Closed-form bounds for a C₂₄H₁₆ non-Kekulé diradical with five hexagons in the Hubbard model

The molecule is C₂₄H₁₆, with the SMILES [CH2]c1cc2c3c(c(-c4ccccc4)ccc3c1)[CH]c1ccccc1-2. Its 24 carbons, numbered in that order, have one π orbital each, and the 28 bonds are 1–2–…–13, 14–15–16–17, 18–19–…–24, 2–17, 4–24, 5–16, 6–18, 7–14, 8–13 and 19–24. The Hamiltonian is H = −t Σ hᵢⱼ + U Σ nᵢ↑nᵢ↓, where hᵢⱼ = Σσ (c†ᵢσ cⱼσ + h.c.) hops along a bond. Here t = 1 and U = 4, so energies are in units of t.

We bracket E₀, the lowest energy of this finite lattice model with 24 π electrons, from the bond graph and its spectrum. Working figures are rounded, while bounds come from interval arithmetic.

Bounds are rounded outwards (lower ones down, upper ones up), and working figures to the nearest. Gaps and percentages come from the printed bounds, and a percentage after “at least” is rounded down.

The graph is bipartite, with the 13 atoms 1, 3, 5, 7, 9, 11, 13, 15, 17, 18, 20, 22 and 24 on one sublattice and 11 on the other, so by Lieb's theorem the ground state has spin 1. Its adjacency matrix A has two zero eigenvalues, and the others are ±x, where y = x² solves y¹¹ − 28y¹⁰ + 337y⁹ − … − 1175 = 0. So x = 2.5656, 2.2030, 2.0673, 1.8139, 1.5021, 1.3562, 1.2914, 1 (twice), 0.8287 and 0.7418. Dropping the repulsion gives E₀ ≥ −2Σx ≥ −32.741.

Langer and Mattis's bound splits H − 24 by spin, into two copies of Tσ + Σsᵢ(nᵢσ − ½), where Tσ is one spin's hopping and sᵢ = 2nᵢ,−σ − 1 = ±1 is conserved. With s the diagonal matrix of those signs, each is at least −½tr√(A² + 1 − (As + sA)). Changing sign on one sublattice reverses only the last term, so by concavity it can be dropped:
E₀ ≥ 24 − tr√(A² + 1) ≈ 24 − 2(2.7536 + 2.4193 + 2.2965 + 2.0713 + 1.8045 + 1.6850 + 1.6333 + 2×1.4142 + 1.2987 + 1.2451) − 2×1 = −18.0714, and the certified bound is E₀ ≥ −18.072.

Counting closed walks avoids the eigenvalues. From tr A² = 56, Jensen's inequality gives E₀ ≥ 24 − 24√(7/3 + 1) ≥ −19.818. The graph has 28 bonds, 41 two-bond paths, 60 three-bond paths, nine three-armed stars and five 6-cycles, so tr A⁴ = 2×28 + 4×41 = 220 and tr A⁶ = 2×28 + 12×41 + 6×60 + 12×9 + 12×5 = 1076. The Gauss rule with these moments of y = x² has nodes at the roots of 134y² − 844y + 741, 1.0545 and 5.2440, with weights 16.6741 and 7.3259. It can only overestimate √(y + 1), whose fourth derivative is negative, so E₀ ≥ −18.206, which recovers 92% of the 1.746 that Jensen lost.

For upper bounds, let the two spins fill the negative levels of −A with opposite staggered potentials ±Δ. At Δ = 1.5, with ω = √(x² + Δ²), each eigenvalue ±x contributes −x²/ω to the hopping energy and Δ/ω to the total staggered moment.

x | eigenvalues | ω | x²/ω | Δ/ω
2.5656 | 2 | 2.9719 | 2.2148 | 0.5047
2.2030 | 2 | 2.6652 | 1.8210 | 0.5628
2.0673 | 2 | 2.5542 | 1.6732 | 0.5873
1.8139 | 2 | 2.3538 | 1.3978 | 0.6373
1.5021 | 2 | 2.1228 | 1.0629 | 0.7066
1.3562 | 2 | 2.0222 | 0.9095 | 0.7418
1.2914 | 2 | 1.9793 | 0.8426 | 0.7578
1.0000 | 4 | 1.8028 | 0.5547 | 0.8320
0.8287 | 2 | 1.7137 | 0.4007 | 0.8753
0.7418 | 2 | 1.6734 | 0.3288 | 0.8964
0.0000 | 2 | 1.5000 | 0.0000 | 1.0000

The hopping energy is −23.5214, and the moment per atom is m = 0.74450. Each atom's double occupancy is (1 − mᵢ²)/4, and uneven moments only lower the total, so this spin-density wave's repulsion is at most 24(1 − m²) ≈ 10.6973, and E₀ ≤ −12.824. A self-consistent unrestricted determinant reaches −12.883, with |n↑ − n↓| = 0.89 (1), 0.78 (3, 17), 0.77 (15, 18, 20), 0.76 (9, 10, 11, 12, 13, 14, 21, 22, 23), 0.69 (7), 0.68 (4, 5, 8, 24) and 0.67 (2, 6, 16, 19) on the atoms in brackets.

A product of singlets puts the six-electron ground state on the hexagons {2, 3, 4, 5, 16, 17}, {8, 9, 10, 11, 12, 13} and {19, 20, 21, 22, 23, 24} (at most −3.6687 each) and the two-electron one on 6–18 and 14–15 (2 − √8 = −0.8284 each), and leaves one electron on each of atoms 1 and 7. The other eight bonds average to zero, so E₀ ≤ −12.662.

With the unrestricted determinant, −18.072 ≤ E₀ ≤ −12.883, a gap of 40% of that state's binding energy from separate atoms. A matrix-product state of bond dimension 200 reaches −15.494, so at least 50% of that gap is on the upper side. Redoing the closed-form constructions at other U gives:

U | E₀ ≥ | ≤ spin-density wave | ≤ product of singlets | gap to the best of these
0.5 | −30.125 | −29.761 | −25.356 | 1.2%
1 | −27.772 | −26.803 | −22.926 | 3.6%
2 | −23.787 | −21.021 | −18.700 | 13%
8 | −11.748 | −6.833 | −7.088 | 66%
16 | −6.625 | −3.478 | −3.673 | 80%